Building Bazley's bound for ¹A₁, ³A₁ and ³B₂ in BeH₃⁵⁺ (triangle with a long tail, R = 1.25 bohr)

Two electrons move in the continuum around fixed nuclei: H(1), H(2) and H(3) form an equilateral triangle of side R, and Be is a distance 2R beyond H(3), on the line from the triangle's centre, where R = 1.25. In atomic units Ĥ = h₁ + h₂ + 1/r₁₂, with h = −∇²/2 − 1/r_H(1) − 1/r_H(2) − 1/r_H(3) − 4/r_Be. Energies omit the nuclear repulsion, 3·1/1.25 + 4/2.5 + 2·4/3.637 ≈ 6.200. The point group is C2v, with H(1) at (0, 0.63, −2.20), H(2) at (0, −0.63, −2.20), H(3) at (0, 0, −1.12) and Be at (0, 0, 1.38). In each of the sectors ¹A₁ (totally symmetric), ³A₁ and ³B₂ (transforming like y), the levels are E₀ ≤ E₁ ≤ …, with each multiplet counted once. Which configurations carry the lower bound on E₀?

Bounds are rounded outwards (lower ones down, upper ones up). Gaps and percentages come from the printed numbers.

The states of h below −1.25 are counted by the eigenvalues above 1 of its Birman–Schwinger kernel. Expanding that in 2024 Sturmians, with a bound on the rest, shows that eigenvalue number 24 is at most 0.988, so there are only 23: 11×a₁ + 5×b₂ + 5×b₁ + 2×a₂. Gaussian orbitals |i⟩ approximate those, and 5×a₁ + 2×b₂ + b₁ more, marked °, allow for correlation. Bounds on their residuals prove h ≥ Σ eᵢ|i⟩⟨i| − 1.25(1 − P), where P projects on all 31. These are the main ones used below, with their radius about the centre of charge, their mean inverse distance from each kind of centre (which shows where they sit) and their e:

orbital | √⟨r²⟩ | ⟨1/r_H(1)⟩ | ⟨1/r_H(3)⟩ | ⟨1/r_Be⟩ | e
1a₁ | 1.44 | 0.28 | 0.40 | 4.00 | −8.958
2a₁ | 1.70 | 0.84 | 1.20 | 0.46 | −3.637
3a₁ | 1.69 | 0.62 | 0.66 | 0.81 | −3.130
1b₂ | 1.82 | 0.29 | 0.41 | 0.99 | −2.940
4a₁ | 2.4 | 0.23 | 0.31 | 1.03 | −2.766
2b₂ | 2.3 | 0.75 | 0.68 | 0.37 | −2.341
5a₁ | 2.3 | 0.73 | 0.89 | 0.52 | −2.269
6a₁ | 2.7 | 0.40 | 0.48 | 0.42 | −1.844
3b₂ | 2.5 | 0.54 | 0.48 | 0.47 | −1.776
4b₂ | 3.3 | 0.23 | 0.30 | 0.47 | −1.582
9a₁ | 4.0 | 0.18 | 0.23 | 0.49 | −1.457
5b₂ | 3.9 | 0.35 | 0.37 | 0.29 | −1.325
12a₁° | 1.8 | 0.63 | 1.71 | 1.21 | −1.005
7b₂° | 2.1 | 0.28 | 0.38 | 1.85 | −0.469
15a₁° | 2.4 | 0.30 | 0.43 | 2.33 | −0.078
16a₁° | 2.1 | 0.43 | 1.01 | 2.71 | 0.236

Without repulsion a configuration has its bare energy, the sum of its e. A state with an electron outside P is only known to lie above −8.958 − 1.25 = −10.208, a ceiling on every bound from these orbitals. Bazley's projection restores part of the repulsion: by Cauchy–Schwarz, 1/r₁₂ is at least the operator that is (Q r₁₂ Q)⁻¹ on a set Q of configurations and 0 elsewhere, so that replacement lowers every level. A bound is set either by an eigenvalue of the matrix inside Q or by something left outside. Q starts from the lowest configuration. Each later step adds the lowest one outside if that holds the bound down, and otherwise the one that gains most at that step. The first few give a certificate: with their bare energies D on a diagonal and a rounded matrix M ≥ Q r₁₂ Q, completing squares in D + M⁻¹ − x leaves as many negative ones as there are eigenvalues below x. That is done with the exact M⁻¹ and shown rounded, without terms under 0.0005, and rounding M and x can leave it a little below the table's row for the same configurations. The conclusions use each table's last row, and not these short certificates.

¹A₁ has 16·17/2 (a₁⊗a₁) + 7·8/2 (b₂⊗b₂) + 6·7/2 (b₁⊗b₁) + 2·3/2 (a₂⊗a₂) = 188 configurations. From above, 128 correlated Gaussians give −15.5581, which leaves 2.3579 to recover from bare (1a₁)².

added to Q | its bare energy | bound set by | E₀ ≥ | recovered
(1a₁)² | −8.958 − 8.958 = −17.916 | Q's matrix | −16.087 | 77.6%
1a₁ 4a₁ | −8.958 − 2.766 = −11.724 | Q's matrix | −16.056 | 78.9%
1a₁ 15a₁° | −8.958 − 0.078 = −9.036 | Q's matrix | −16.034 | 79.8%
1a₁ 16a₁° | −8.958 + 0.236 = −8.722 | Q's matrix | −16.004 | 81.1%
1a₁ 9a₁ | −8.958 − 1.457 = −10.415 | Q's matrix | −15.972 | 82.4%
1a₁ 12a₁° | −8.958 − 1.005 = −9.963 | Q's matrix | −15.958 | 83.0%
1a₁ 3a₁ | −8.958 − 3.130 = −12.088 | Q's matrix | −15.944 | 83.6%
all 188 |  | Q's matrix | −15.791 | 90.1%

For the first three, with x = −16.04:

rows of M | rows of M⁻¹, to four decimals | diagonal of D + M⁻¹ − x
0.548  −0.123  −0.074 | 1.8872  0.1934  0.1403 | 0.0112
−0.123  1.389  −0.260 | 0.1934  0.7666  0.1578 | 5.0826
−0.074  −0.260  1.354 | 0.1403  0.1578  0.7765 | 7.7805

The quadratic form is about 7.781(v₃ + 0.018v₁ + 0.020v₂)² + 5.079(v₂ + 0.038v₁)² + 0.0015v₁². Outside Q nothing is below 1a₁ 2a₁ at −12.595, so E₀ ≥ −16.04, against the table's −16.034.

³A₁ has 16·15/2 (a₁⊗a₁) + 7·6/2 (b₂⊗b₂) + 6·5/2 (b₁⊗b₁) + 2·1/2 (a₂⊗a₂) = 157 configurations. From above, 256 correlated Gaussians give −12.1974, which leaves 0.3976 to recover from bare 1a₁ 2a₁.

added to Q | its bare energy | bound set by | E₀ ≥ | recovered
1a₁ 2a₁ | −8.958 − 3.637 = −12.595 | Q's matrix | −12.225 | 93.1%
1a₁ 3a₁ | −8.958 − 3.130 = −12.088 | Q's matrix | −12.216 | 95.3%
1a₁ 5a₁ | −8.958 − 2.269 = −11.227 | Q's matrix | −12.215 | 95.6%
1a₁ 6a₁ | −8.958 − 1.844 = −10.802 | Q's matrix | −12.214 | 95.8%
2a₁ 4a₁ | −3.637 − 2.766 = −6.403 | Q's matrix | −12.213 | 96.1%
2a₁ 15a₁° | −3.637 − 0.078 = −3.715 | Q's matrix | −12.212 | 96.3%
2a₁ 3a₁ | −3.637 − 3.130 = −6.767 | Q's matrix | −12.212 | 96.3%
all 157 |  | Q's matrix | −12.209 | 97.1%

For the first three, with x = −12.216:

rows of M | rows of M⁻¹, to four decimals | diagonal of D + M⁻¹ − x
2.70  −0.77  0.27 | 0.4143  0.1553  0.0032 | 0.0353
−0.77  2.07  −0.78 | 0.1553  0.5950  0.1436 | 0.7230
0.27  −0.78  2.94 | 0.0032  0.1436  0.3779 | 1.3669

The quadratic form is about 1.367(v₃ + 0.002v₁ + 0.105v₂)² + 0.708(v₂ + 0.219v₁)² + 0.0014v₁². Outside Q nothing is below 1a₁ 4a₁ at −11.724, so E₀ ≥ −12.216, against the table's −12.215.

³B₂ has 16·7 (a₁⊗b₂) + 6·2 (b₁⊗a₂) = 124 configurations. From above, 256 correlated Gaussians give −11.1135, which leaves 0.7845 to recover from bare 1a₁ 1b₂.

added to Q | its bare energy | bound set by | E₀ ≥ | recovered
1a₁ 1b₂ | −8.958 − 2.940 = −11.898 | 1a₁ 2b₂ | −11.299 | 76.4%
1a₁ 2b₂ | −8.958 − 2.341 = −11.299 | Q's matrix | −11.177 | 91.9%
1a₁ 4b₂ | −8.958 − 1.582 = −10.540 | Q's matrix | −11.166 | 93.3%
1a₁ 7b₂° | −8.958 − 0.469 = −9.427 | Q's matrix | −11.154 | 94.8%
1b₂ 4a₁ | −2.940 − 2.766 = −5.706 | Q's matrix | −11.151 | 95.2%
1a₁ 3b₂ | −8.958 − 1.776 = −10.734 | Q's matrix | −11.149 | 95.5%
1a₁ 5b₂ | −8.958 − 1.325 = −10.283 | Q's matrix | −11.148 | 95.6%
all 124 |  | Q's matrix | −11.134 | 97.4%

For the first three, with x = −11.167:

rows of M | rows of M⁻¹, to four decimals | diagonal of D + M⁻¹ − x
1.369  −0.307  −0.321 | 0.7661  0.0704  0.0847 | 0.0351
−0.307  3.197  0.119 | 0.0704  0.3198  −0.0055 | 0.1878
−0.321  0.119  2.805 | 0.0847  −0.0055  0.3664 | 0.9934

The quadratic form is about 0.993(v₃ + 0.085v₁ − 0.006v₂)² + 0.188(v₂ + 0.378v₁)² + 0.0011v₁². Outside Q nothing is below 1a₁ 3b₂ at −10.734, so E₀ ≥ −11.167, against the table's −11.166.

Taking out of the full Q every configuration with an orbital of one symmetry lowers the bounds by:

orbitals | ¹A₁ | ³A₁ | ³B₂
a₁ | 2.125 (to bare (1a₁)²) | 0.386 (to bare 1a₁ 2a₁) | 0.764 (to bare 1a₁ 1b₂)
b₂ | 0.023 | under 0.001 | 0.764 (to bare 1a₁ 1b₂)
b₁ | 0.023 | under 0.001 | 0.001
a₂ | under 0.001 | under 0.001 | 0.001

The full bounds took 21 s. In the vector that attains each (uncertified), the slack comes from the projected repulsion and from replacing h by e. Those two parts reach from the unrounded bound up to that vector's own true energy, and so need not add up to the gap to the Gaussians' upper bound. That gap is also given relative to the ionization energy (the ion's ground energy, from a separate trial function, less this level's upper bound: −8.951 + 15.558 = 6.607 for ¹A₁, −8.951 + 12.197 = 3.246 for ³A₁, −8.951 + 11.113 = 2.162 for ³B₂).

sector | leading weights | true − projected repulsion | ⟨h₁ + h₂⟩ − bare | gap
¹A₁ | (1a₁)² 0.989, 1a₁ 4a₁ 0.0031, 1a₁ 3a₁ 0.0019 | 2.2675 − 2.0432 = 0.2243 | 0.0312 | 0.2329 (3.5%)
³A₁ | 1a₁ 2a₁ 0.946, 1a₁ 3a₁ 0.052, 1a₁ 5a₁ 0.00042 | 0.3589 − 0.3583 = 0.0006 | 0.0107 | 0.0116 (0.36%)
³B₂ | 1a₁ 1b₂ 0.762, 1a₁ 2b₂ 0.221, 1a₁ 4b₂ 0.010 | 0.6192 − 0.6062 = 0.0130 | 0.0155 | 0.0205 (0.95%)